Gap of a frustration-free condensate with 5 modes

N bosons with annihilators a, b, c, d, e have the Hamiltonian H/N, where H = B₁†B₁ + B₂†B₂ + B₃†B₃ + B₄†B₄ + 2B₅†B₅ + 2B₆†B₆ + B₇†B₇ and
B₁ = 2ac − b²
B₂ = 2ad − bc
B₃ = 4ae − bd
B₄ = 4ae − c²
B₅ = bd − c²
B₆ = 2be − cd
B₇ = 2ce − d²
Bound the least nonzero level Δ as N → ∞.

All bounds are rounded outwards (lower ones down, upper ones up). The percentage width comes from the printed bounds.

H is a sum of positive terms hᵢⱼ, one for each pair of particles. On monomials in the creation operators it acts by differentiation, and is an integer matrix. It conserves n(b) + 2n(c) + 3n(d) + 4n(e). Two particles: H = [[4,−4], [−2,2]] on ac,b²; H = [[4,−2], [−2,1]] on ad,bc; H = [[32,−4,−8], [−4,3,−4], [−4,−2,6]] on ae,bd,c²; H = [[8,−4], [−4,2]] on be,cd; H = [[4,−4], [−2,2]] on ce,d²; and H = 0 on any other pair. So a pair term has norm at most 33.548.

Upper bounds. A condensate φ on which every B vanishes has zero energy. Move one boson to an eigenvector of the weighted sum of ∇B∇Bᵀ/|φ|². That state is an eigenstate of H/N up to an error of order 1/√N, so each nonzero eigenvalue x is at least Δ. For example, by amplitudes a:b:c:d:e,
1:0:0:0:0 has [[0,0,0,0,0], [0,0,0,0,0], [0,0,4,0,0], [0,0,0,4,0], [0,0,0,0,32]], x²(x − 4)²(x − 32) = 0, so Δ ≤ 4.
0:0:0:0:1 has [[32,0,0,0,0], [0,8,0,0,0], [0,0,4,0,0], [0,0,0,0,0], [0,0,0,0,0]], x²(x − 4)(x − 8)(x − 32) = 0, so Δ ≤ 4.
16:16:8:4:1 has [[352,−592,320,192,512], [−592,1144,−1040,−96,−128], [320,−1040,2084,−976,−1248], [192,−96,−976,1984,−1664], [512,−128,−1248,−1664,10496]]/593, so Δ ≤ 3.030.
1:2:2:2:1 has [[32,−16,−8,0,16], [−16,20,−14,0,4], [−8,−14,34,−10,−12], [0,0,−10,20,−20], [16,4,−12,−20,40]]/7, x²(49x³ − 1022x² + 6936x − 15360) = 0, so Δ ≤ 5.356.
1:4:8:16:16 has [[9472,−1408,−1120,−192,512], [−1408,2944,−1520,−336,448], [−1120,−1520,2324,−904,192], [−192,−336,−904,1204,−656], [512,448,192,−656,416]]/593, so Δ ≤ 3.853.

Lower bounds. H² sums products of pair terms that coincide (≥ 0), share one particle (T) or are disjoint (R ≥ 0). If T + tR ≥ κH for n particles and some fixed t, averaging over the n-subsets of N particles gives T + tR(n − 3)/(N − 3) ≥ κH(N − 2)/(n − 2). For large N the left side is at most H², so Δ ≥ κ/(n − 2). For n = 3, κ is the least generalized eigenvalue away from the zero mode. On the classes of connected states on which H acts, leaving out repeated spectra:
a²c,ab²: H = [[8,−4], [−4,2]], T = [[32,−16], [−16,8]], κ = 4
a²d,abc,b³: H = [[8,−2,0], [−4,5,−12], [0,−2,6]], T = [[32,−16,24], [−32,28,−60], [8,−10,24]], (κ − 2)(κ − 6) = 0, κ = 2
a²e,abd,ac²,b²c: H = [[64,−4,−8,0], [−8,7,−4,−4], [−8,−2,14,−4], [0,−2,−4,4]], T = [[2048,−144,−320,48], [−288,44,0,−8], [−320,0,160,−40], [48,−4,−40,18]], 18κ³ − 781κ² + 6820κ − 12800 = 0, κ = 2.610
abe,acd,b²d,bc²: H = [[40,−4,−8,−8], [−4,10,−4,−4], [−4,−2,8,−4], [−4,−2,−4,8]], T = [[528,−128,−88,−48], [−128,68,0,−4], [−44,0,42,−20], [−24,−2,−20,34]], 36κ³ − 828κ² + 4961κ − 8696 = 0, κ = 3.375
ace,ad²,b²e,bcd,c³: H = [[40,−4,−4,−4,−24], [−2,10,0,−2,0], [−2,0,18,−4,0], [−4,−4,−8,6,−12], [−4,0,0,−2,18]], T = [[608,−160,−176,12,−480], [−80,64,24,−14,72], [−88,24,192,−48,96], [12,−28,−96,58,−180], [−80,24,32,−30,216]], 141κ⁴ − 5743κ³ + 79620κ² − 448680κ + 853984 = 0, κ = 4.034
ade,bce,bd²,c²d: H = [[36,−2,−8,−8], [−2,13,−4,−8], [−4,−2,8,−4], [−4,−4,−4,10]], T = [[272,−40,−64,−32], [−40,104,−12,−72], [−32,−6,42,−20], [−16,−36,−20,64]], 92κ³ − 1893κ² + 12544κ − 26800 = 0, κ = 4.841
ae²,bde,c²e,cd²: H = [[64,−4,−8,0], [−8,11,−4,−8], [−8,−2,14,−4], [0,−4,−4,6]], T = [[2048,−160,−320,64], [−320,80,0,−40], [−320,0,160,−40], [64,−20,−40,32]], 31κ³ − 1408κ² + 14240κ − 38400 = 0, κ = 4.502
be²,cde,d³: H = [[16,−4,0], [−8,6,−12], [0,−2,6]], T = [[128,−48,48], [−96,48,−72], [16,−12,24]], κ² − 12κ + 24 = 0, κ = 6 − 2√3
So Δ ≥ 2.
For n = 4, t = 1, κ is the least generalized eigenvalue away from the zero mode. On the worst classes of connected states on which H acts, leaving out repeated spectra:
a³d,a²bc,ab³: H = [[12,−2,0], [−6,9,−12], [0,−4,6]], T + R = [[96,−32,24], [−96,88,−108], [24,−36,48]], κ² − 16κ + 56 = 0, κ = 8 − 2√2
a³e,a²bd,a²c²,ab²c,b⁴: H = [[96,−4,−8,0,0], [−12,11,−4,−4,0], [−12,−2,22,−4,0], [0,−4,−8,8,−24], [0,0,0,−2,12]], T + R = [[6144,−288,−640,48,0], [−864,120,0,−40,96], [−960,0,448,−88,96], [144,−40,−176,114,−336], [0,8,16,−28,120]], 26κ⁴ − 2541κ³ + 64418κ² − 577040κ + 1537536 = 0, κ = 4.679
a²be,a²cd,ab²d,abc²,b³c: H = [[72,−4,−8,−8,0], [−4,18,−4,−4,0], [−8,−4,12,−4,−6], [−8,−4,−4,16,−12], [0,0,−2,−4,9]], T + R = [[3104,−256,−376,−368,144], [−256,264,−48,−68,72], [−376,−48,154,−4,−48], [−368,−68,−4,266,−204], [48,24,−16,−68,90]], κ = 5.763
So Δ ≥ 2.33.

Lower bounds on Δ as n grows. Knabe's version uses only the n-particle gap ε and the pair term's norm, and the other columns are κ/(n − 2):
n | largest matrix | gap ε of H ≥ | Knabe (ε − 33.548)/(n − 2) | t = 0 | t = 1 | t = 100 | seconds
3 | 5 | 7.438 | none | 2 | 2 | 2 | 0.08
4 | 8 | 10.26 | none | 2.30 | 2.33 | 2.37 | 0.1
5 | 12 | 13.1 | none | 2.50 | 2.51 | 2.52 | 0.1
7 | 24 | 18.92 | none | 2.61 | 2.65 | 2.66 | 0.3
10 | 55 | 27.77 | none | 2.69 | 2.74 | 2.76 | 0.5
15 | 150 | 42.35 | 0.677 | 2.75 | 2.81 | 2.82 | 2

So 2.82 ≤ Δ ≤ 3.030, a width of 6.9% of the upper bound. A worst state (uncertified) at n = 15, t = 100 has mean composition 54:37:5:4:<1%, against 43:43:11:3:<1% for the best condensate above.